Pairing of 4 active electrons in shells of a cubic grain: quasi-spin bounds

Above five frozen levels, the model keeps five levels at ε = 0, 3, 4, 5, 7 (in model units), with room for Ω = 6, 3, 3, 3, 6 time-reversed pairs. All 4 electrons are paired (seniority 0). With p_j pairs in level j, and S₊ = Σ S_j₊ creating a pair in any state,
H = 6 p₂ + 8 p₃ + 10 p₄ + 14 p₅ − G S₊S₋, G = 1.5.
Bound the lowest energy E in this sector.

Bounds are rounded outwards (lower ones down, upper ones up), and the terms that go into them to the safe side. Gaps come from the printed numbers, unless stated otherwise.

The levels are quasi-spins 3, 3/2, 3/2, 3/2, 3, with S_j₊S_j₋ = p_j(Ω_j − p_j + 1). The Fermi sea p = (2, 0, 0, 0, 0) gives E ≤ 0 − 1.5·(2·5) = −15. The total quasi-spin is ≤ 21/2, so its Casimir gives S₊S₋ ≤ 2·20 = 40 and E ≥ 0 − 1.5·40 = −60. The state φ that attains 40 fills each level to 2/21, and has energy (2/21)·156 − 60 ≤ −45.1.

Cooper pairs as bosons. Since p_j ≥ S_j₊S_j₋/Ω_j, Cauchy–Schwarz shows that each pair has at least the energy z, for any z < 0 with G Σ Ω_j/(2ε_j − z) ≤ 1. At z = −25.03 that sum is 1.5·(6/25.03 + 3/31.03 + 3/33.03 + 3/35.03 + 6/39.03) < 1, so E ≥ 2·(−25.03) ≥ −50.06.

Schur complement. The state φ draws 2 of 21 places without replacement, so its energy variance is (2·19/20)·[1776/21 − (156/21)²] ≤ 55.84. Orthogonal to φ the quasi-spin is ≤ 19/2, so S₊S₋ ≤ 1·19 and H ≥ 0 − 1.5·19 = −28.5. With φ's energy rounded down, the lower root of (−45.15 − E)(−28.5 − E) = 55.84 gives E ≥ −48.02.

Two-level pieces. Write H as a sum of four pieces, each with one step of the spectrum and a share of G, so that E is at least the sum of their minima. With q pairs above level k, a piece is tridiagonal in q, for two quasi-spins that Perron–Frobenius makes maximal.
k | piece | quasi-spins | q | lowest ≥
1 | 6 q − 0.72 S₊S₋ | 3, 15/2 | 0 to 2 | −21.281
2 | 2 q − 0.24 S₊S₋ | 9/2, 6 | 0 to 2 | −7.691
3 | 2 q − 0.21 S₊S₋ | 6, 9/2 | 0 to 2 | −7.071
4 | 4 q − 0.33 S₊S₋ | 15/2, 3 | 0 to 2 | −11.620
Piece 1 has diagonal (−7.2, −9.12, −8.16) and off-diagonal −0.72·(√150, √168). Shifted by 21.281, its pivots are 14.1, 6.64, 0.0022 > 0.
Piece 2 has diagonal (−3.84, −3.04, −1.28) and off-diagonal −0.24·(√192, √198). Shifted by 7.691, its pivots are 3.85, 1.78, 0.0010 > 0.
Piece 3 has diagonal (−4.62, −2.41, 0.64) and off-diagonal −0.21·(√198, √192). Shifted by 7.071, its pivots are 2.45, 1.10, 0.0027 > 0.
Summing all four, E ≥ −47.67.

Barta. No off-diagonal element of H is positive, so E is at least the least local energy Hψ/ψ of any ψ > 0. With the amplitude Π x_j^p_j on each placement of the 2 pairs, Hψ/ψ = Σ 2ε_j p_j − G[2 + (Σ p_j/x_j)(Σ (Ω_j − p_j) x_j)]. For x = 1, 0.8066, 0.7578, 0.7145, 0.6413, the five lowest of the 15 fillings p and the highest are
(0, 2, 0, 0, 0): 12 − 1.5·(2 + 2.479544·15.0713) ≥ −47.055
(0, 0, 0, 2, 0): 20 − 1.5·(2 + 2.799161·15.2555) ≥ −47.054
(2, 0, 0, 0, 0): 0 − 1.5·(2 + 2·14.6845) ≥ −47.054
(0, 0, 2, 0, 0): 16 − 1.5·(2 + 2.63922·15.1689) ≥ −47.052
(0, 0, 0, 0, 2): 28 − 1.5·(2 + 3.11867·15.4019) ≥ −47.051
(1, 0, 0, 0, 1): 14 − 1.5·(2 + 2.55934·15.0432) ≥ −46.751
So E ≥ −47.055.

The projected BCS state (S₁₊ + 0.81 S₂₊ + 0.76 S₃₊ + 0.72 S₄₊ + 0.64 S₅₊)²|0⟩/2! has a squared norm of about 89.0, the t² coefficient of (1 + t)⁶ (1 + 0.6561 t)³ (1 + 0.5776 t)³ (1 + 0.5184 t)³ (1 + 0.4096 t)⁶. It has ⟨p⟩ ≈ 0.857, 0.289, 0.256, 0.231, 0.367 and, from unrounded values, Σ 2ε_j⟨p_j⟩ ≤ 11.2301 and ⟨S₊S₋⟩ ≥ 38.78894, so E ≤ 11.2301 − 1.5·38.78894 ≤ −46.953. Barta's least and greatest local energies Hψ/ψ for a converged ψ > 0 (15 components, 8 ms) give −46.954 ≤ E ≤ −46.953, with ⟨p⟩ ≈ 0.859, 0.288, 0.256, 0.228, 0.369. That upper bound is a gain of 31.953 on the sea, which this projected state matches to these digits.

The column G = 1.5 gives the gap from each lower bound above to −46.953, as a share of that gain. The other two use their own gains, and retuned, unrounded bounds.
method | G = 0.375 | G = 1.5 | G = 6 | time
Casimir | 273% | 41% | 8.7% | <1 ms
bosons | 31% | 9.7% | 7.3% | 80 ms
Schur | 170% | 3.3% | 0.032% | <1 ms
two-level pieces | 32% | 2.2% | 0.12% | 50 ms
Barta | 6.5% | 0.32% | 0.014% | 20 ms